Ground-state bootstrap of an anharmonic well in a magnetic field

A spinless particle of unit mass and charge moves in ℝ², with ħ = 1, in a uniform field B = 3 across the plane. H = ½(p − A)² + V, with A = ½B(−y, x) and
  V = 0.5(x² − 3)² + 0.25(y − x²/4)².
Bound the ground energy E₀ on both sides.

Bounds, including those on trial energies, are rounded outwards (lower ones down, upper ones up). Widths, growth factors and percentages come from the printed numbers, and keep two significant digits.

Expanded,
  H = 0.5p_x² + 0.5p_y² − 1.5xp_y + 1.5yp_x + 0.515625x⁴ − 0.125x²y − 1.875x² + 1.375y² + 4.5.
Means are averaged over the symmetry x → −x with complex conjugation. The equations of motion are
  i[H, x] = p_x + 1.5y
  i[H, y] = p_y − 1.5x
  i[H, p_x] = 1.5p_y − 2.0625x³ + 0.25xy + 3.75x
  i[H, p_y] = −1.5p_x + 0.125x² − 2.75y
and stationarity gives
  O = x: ⟨p_x⟩ + 1.5⟨y⟩ = 0
  O = p_y: −1.5⟨p_x⟩ + 0.125⟨x²⟩ − 2.75⟨y⟩ = 0
  O = xy: ⟨xp_y⟩ + ⟨yp_x⟩ − 1.5⟨x²⟩ + 1.5⟨y²⟩ = 0
  O = xp_x: (16⟨p_x²⟩ + 24⟨xp_y⟩ + 24⟨yp_x⟩ − 33⟨x⁴⟩ + 4⟨x²y⟩ + 60⟨x²⟩)/16 = 0
  O = yp_y: ⟨p_y²⟩ − 1.5⟨xp_y⟩ − 1.5⟨yp_x⟩ + 0.125⟨x²y⟩ − 2.75⟨y²⟩ = 0
No operator lowers the ground energy, so ⟨O†[H, O]⟩ ≥ 0:
  O = x − iy: −⟨xp_y⟩ + ⟨yp_x⟩ + 1.5⟨x²⟩ + 1.5⟨y²⟩ + 1 ≥ 0
  O = p_x + ip_y: (−48⟨p_x²⟩ − 48⟨p_y²⟩ + 66⟨x³p_y⟩ + 4⟨x²p_x⟩ − 8⟨xyp_y⟩ − 120⟨xp_y⟩ − 88⟨yp_x⟩ + 99⟨x²⟩ − 4⟨y⟩ − 16)/32 ≥ 0
  O = p_x − ip_y: (48⟨p_x²⟩ + 48⟨p_y²⟩ − 66⟨x³p_y⟩ − 4⟨x²p_x⟩ + 8⟨xyp_y⟩ + 120⟨xp_y⟩ + 88⟨yp_x⟩ + 99⟨x²⟩ − 4⟨y⟩ − 16)/32 ≥ 0
  O = p_x − ix: (−32⟨p_x²⟩ + 48⟨xp_y⟩ − 48⟨yp_x⟩ − 66⟨x⁴⟩ + 8⟨x²y⟩ + 219⟨x²⟩ − 4⟨y⟩ − 44)/32 ≥ 0
  O = p_y − iy: −⟨p_y²⟩ + 1.5⟨xp_y⟩ − 1.5⟨yp_x⟩ + 0.125⟨x²y⟩ − 2.75⟨y²⟩ + 1.875 ≥ 0
Products of x and p are Weyl-ordered.

The lowest Landau level and V ≥ 0 give E₀ ≥ 1.5. With mixed moments, H equals 1.45 + v†Gv, where the positive pivots of G's Gaussian elimination show that it is a sum of squares:
  v = (ip_y, p_x, y, x², ix, 1), G = [0.5, 0.4811, 0.8064, −0.0212, −0.75, 0; 0.4811, 0.5, 0.75, 0, −0.7278, 0; 0.8064, 0.75, 1.375, −0.0625, −1.205, 0; −0.0212, 0, −0.0625, 0.515625, 0.0284, −1.503; −0.75, −0.7278, −1.205, 0.0284, 1.131, 0; 0, 0, 0, −1.503, 0, 4.5842], pivots ≈ 0.50, 0.037, 0.056, 0.50, 0.0050, 0.066
So E₀ ≥ 1.45.

By themselves, squares O†O with O above weight 2 add nothing, since their leading terms can't cancel. They count in the rows that impose both ⟨O†O⟩ ≥ 0 and ⟨O†[H, O]⟩ ≥ 0. The weights are 1 for x and 2 for y and each momentum. The table has the least and greatest ⟨H⟩ that the constraints allow, for all O up to a weight, from exactly checked semidefinite duals. The width between them is relative to E₀ − min V ≈ 2.53.

constraints | free moments | lower | upper | width | seconds
squares only | 11 | 1.54 | none | — | 0.01
both, weight 2 | 5 | 1.54 | 4.59 | 1.2 | 0.04
both, weight 3 | 11 | 2.462 | 4.58 | 0.84 | 0.05
both, weight 4 | 19 | 2.53218 | 2.75 | 0.086 | 0.1
both, weight 5 | 34 | 2.532411 | 2.5394 | 0.0028 | 0.5
both, weight 6 | 46 | 2.53242851 | 2.53242874 | 9.1×10⁻⁸ | 2

A trial state with 46 oscillator states a mode gives E₀ ≤ 2.53242873. With constraints left out at weight 5, each bound's distance from the opposite end of the best interval, [2.53242851, 2.53242873], grows by the factor in brackets:

restriction | lower | upper
momenta appear in no product | 1.99 (×31000) | 4.58 (×290)
no product of two momenta | 2.5295 (×170) | 2.75 (×31)
no O above weight 2 mixes variables | 2.509 (×1300) | 3.43 (×130)
⟨O†[H, O]⟩ ≥ 0 only to weight 4, stationarity kept | 2.53218 (×14) | 2.75 (×31)
⟨O†O⟩ only to weight 4 | 2.532374 (×3.1) | 2.566 (×4.8)

With ⟨H⟩ at most the trial state's energy, the constraints bound other means, beside uncertified values. Diagonalization finds the two lowest levels within 10⁻⁸ of each other. The bounds cover every ground state's symmetry average.

mean of | certified at weight 5 | an optimum with squares only
L = xp_y − yp_x | [5.0672, 5.0697] | 4.63
x² + y² | [3.7857, 3.7872] | 3.73
y | [0.68687, 0.68695] | 0.75
x² − y² | [1.70848, 1.70923] | 2.27
(x² + y²)² | [17.54687, 17.54762] | not fixed

The trial states (x + iy)ᵐ exp(−(x² + y²)/4v) have energies
  m = 0: 0.25/v + 4.5 − 0.5v + 1.546875v² ≤ 5.137 at v = 0.49
  m = 1: 0.5/v + 3 − v + 4.640625v² ≤ 4.590 at v = 0.42
  m = 2: 0.75/v + 1.5 − 1.5v + 9.28125v² ≤ 4.243 at v = 0.37
  m = 3: 1/v − 2v + 15.46875v² ≤ 4.050 at v = 0.34
  m = 4: 1.25/v − 1.5 − 2.5v + 23.203125v² ≤ 3.983 at v = 0.32
At B = 0, weight 5 and a trial state put the ground energy in [1.99984, 2.00039], so the diamagnetic shift is in [0.532038, 0.532589]. Keeping the zero-field state adds B²⟨x² + y²⟩/8 ≈ 4.26, which is 700% above the shift's upper bound. In other fields, at weight 5:

B | E₀ | ⟨xp_y − yp_x⟩
1.5 | [2.1557, 2.1571] | [2.468, 2.492]
4.5 | [3.047, 3.063] | [7.655, 7.700]
6 | [3.642, 3.658] | [10.303, 10.353]